A particle in a polyiamond of 32 triangles

▲A ▼B ▲C ▼D ▲E ·· ·· ·· ··
▼F ▲G ▼H ▲I ▼J ▲K ▼L ▲M ··
▲N ▼O ▲P ▼Q ▲R ▼S ▲T ▼U ▲V
▼W ▲X ▼Y ▲Z ▼a ▲b ▼c ▲d ▼e
·· ·· ·· ▼f ·· ·· ·· ·· ··

These equilateral triangles of side 1 are joined along their common edges. Bound the lowest eigenvalue λ₁ of the continuum −∇² with hard walls. How fast do the bounds converge?

Bounds are rounded outwards (lower ones down, upper ones up), and the tabulated levels μ are rounded down. Gaps and errors come from the printed numbers.

The area is 8√3, so Faber–Krahn gives λ₁ ≥ 1.311. Along the three lattice directions, chord lengths ℓ are at most (5, 4, 4) in O, P, Q, R, S, Y, Z and a; (4, 4, 4) in G, H, I, J and K; (5, 4, 3) in T, b and c. Each chord costs at least π²/ℓ², |∇ψ|² is 2/3 of the three squared derivatives' sum, and no triangle, listed or not, has a smaller Σ1/ℓ² than the first, so λ₁ ≥ (2π²/3)(1/25 + 1/16 + 1/16) ≥ 1.085.

Crouzeix–Raviart functions are linear on each triangle and match only at edge midpoints. Their lowest level μ obeys μu = 16u − 4s, where s sums u over the other edges of an edge's two triangles. By Collatz–Wielandt, the largest s/u for any positive u on the 40 inner edges bounds μ from below:

edge | u | s | s/u ≤
AB | 10 | 13 + 23 = 36 | 3.600
AF | 13 | 10 + 35 = 45 | 3.462
BC | 23 | 10 + 25 + 49 = 84 | 3.653
CD | 25 | 23 + 49 + 19 = 91 | 3.640
CH | 49 | 23 + 25 + 58 + 73 = 179 | 3.654
DE | 19 | 25 + 42 = 67 | 3.527
EJ | 42 | 19 + 72 + 61 = 152 | 3.620
FG | 35 | 13 + 58 + 54 = 125 | 3.572
GH | 58 | 49 + 35 + 54 + 73 = 211 | 3.638
GO | 54 | 35 + 58 + 37 + 66 = 196 | 3.630
HI | 73 | 49 + 58 + 72 + 87 = 266 | 3.644
IJ | 72 | 42 + 73 + 87 + 61 = 263 | 3.653
IQ | 87 | 73 + 72 + 84 + 89 = 318 | 3.656
JK | 61 | 42 + 72 + 40 + 67 = 221 | 3.623
KL | 40 | 61 + 67 + 17 = 145 | 3.625
KS | 67 | 61 + 40 + 80 + 63 = 244 | 3.642
LM | 17 | 40 + 21 = 61 | 3.589
MU | 21 | 17 + 40 + 19 = 76 | 3.620
NO | 37 | 54 + 14 + 66 = 134 | 3.622
NW | 14 | 37 + 14 = 51 | 3.643
OP | 66 | 54 + 37 + 84 + 65 = 240 | 3.637
PQ | 84 | 87 + 66 + 65 + 89 = 307 | 3.655
PY | 65 | 66 + 84 + 36 + 51 = 237 | 3.647
QR | 89 | 87 + 84 + 80 + 73 = 324 | 3.641
RS | 80 | 67 + 89 + 73 + 63 = 292 | 3.650
Ra | 73 | 89 + 80 + 54 + 43 = 266 | 3.644
ST | 63 | 67 + 80 + 40 + 43 = 230 | 3.651
TU | 40 | 21 + 63 + 43 + 19 = 146 | 3.650
Tc | 43 | 63 + 40 + 30 + 23 = 156 | 3.628
UV | 19 | 21 + 40 + 8 = 69 | 3.632
Ve | 8 | 19 + 9 = 28 | 3.500
WX | 14 | 14 + 36 = 50 | 3.572
XY | 36 | 65 + 14 + 51 = 130 | 3.612
YZ | 51 | 65 + 36 + 54 + 29 = 184 | 3.608
Za | 54 | 73 + 51 + 29 + 43 = 196 | 3.630
Zf | 29 | 51 + 54 = 105 | 3.621
ab | 43 | 73 + 54 + 30 = 157 | 3.652
bc | 30 | 43 + 43 + 23 = 109 | 3.634
cd | 23 | 43 + 30 + 9 = 82 | 3.566
de | 9 | 8 + 23 = 31 | 3.445

So μ ≥ 16 − 4×106/29 = 40/29, from IQ. Liu's bound 1/λ₁ ≤ 1/μ + (0.1893h)² allows for what such functions miss on triangles of side h. With h = 1 it gives λ₁ ≥ 1.314. From above, take a continuous piecewise linear ψ with these values on the lattice with h = 1/2, where dots lie on the wall:

     ·   ·   ·   ·   ·
   ·   3   5   6   5   ·
 ·   3   8  11  12   8   ·   ·   ·
   ·   6  13  16  16  12   8   4   ·
     ·  11  17  20  19  15  10   5   ·
   ·   7  14  19  20  18  14   9   4   ·
 ·   4   9  14  16  16  14  10   6   2   ·
   ·   4   7   9  10   9   7   5   3   ·
     ·   ·   ·   4   ·   ·   ·   ·   ·
               ·   ·
                 ·

With Σψ² = 6149 and Σψψ′ = 16591 over neighbouring pairs, λ₁ ≤ 32(18447 − 16591)/(18447 + 16591) ≤ 1.696. On finer meshes, the same two methods give:

h | edges | μ | lower | upper | gap/upper | time
1/2 | 176 | 1.5476 | 1.5264 | 1.6863 | 9.5% | 10 ms
1/4 | 736 | 1.58371 | 1.57811 | 1.62762 | 3.0% | 30 ms
1/8 | 3008 | 1.595945 | 1.59452 | 1.61017 | 0.97% | 50 ms
1/16 | 12160 | 1.6000715 | 1.599713 | 1.604767 | 0.31% | 0.6 s (also bounding λ₂ to λ₅)

Given λ₂ ≥ 3.22 from the last mesh, Lehmann–Goerisch with 2369 quartic functions narrows this to 1.602201 ≤ λ₁ ≤ 1.602217.

Against λ₁ ≈ 1.602209, halving h divides the lower bound's error by 3.15, 3.13 and 3.08 in turn, and the upper bound's by 3.31, 3.19 and 3.11. The widest corners are 240°, where ψ grows as r^(3/4), so the factor should tend to 2^(3/2) = 2.83 rather than 4.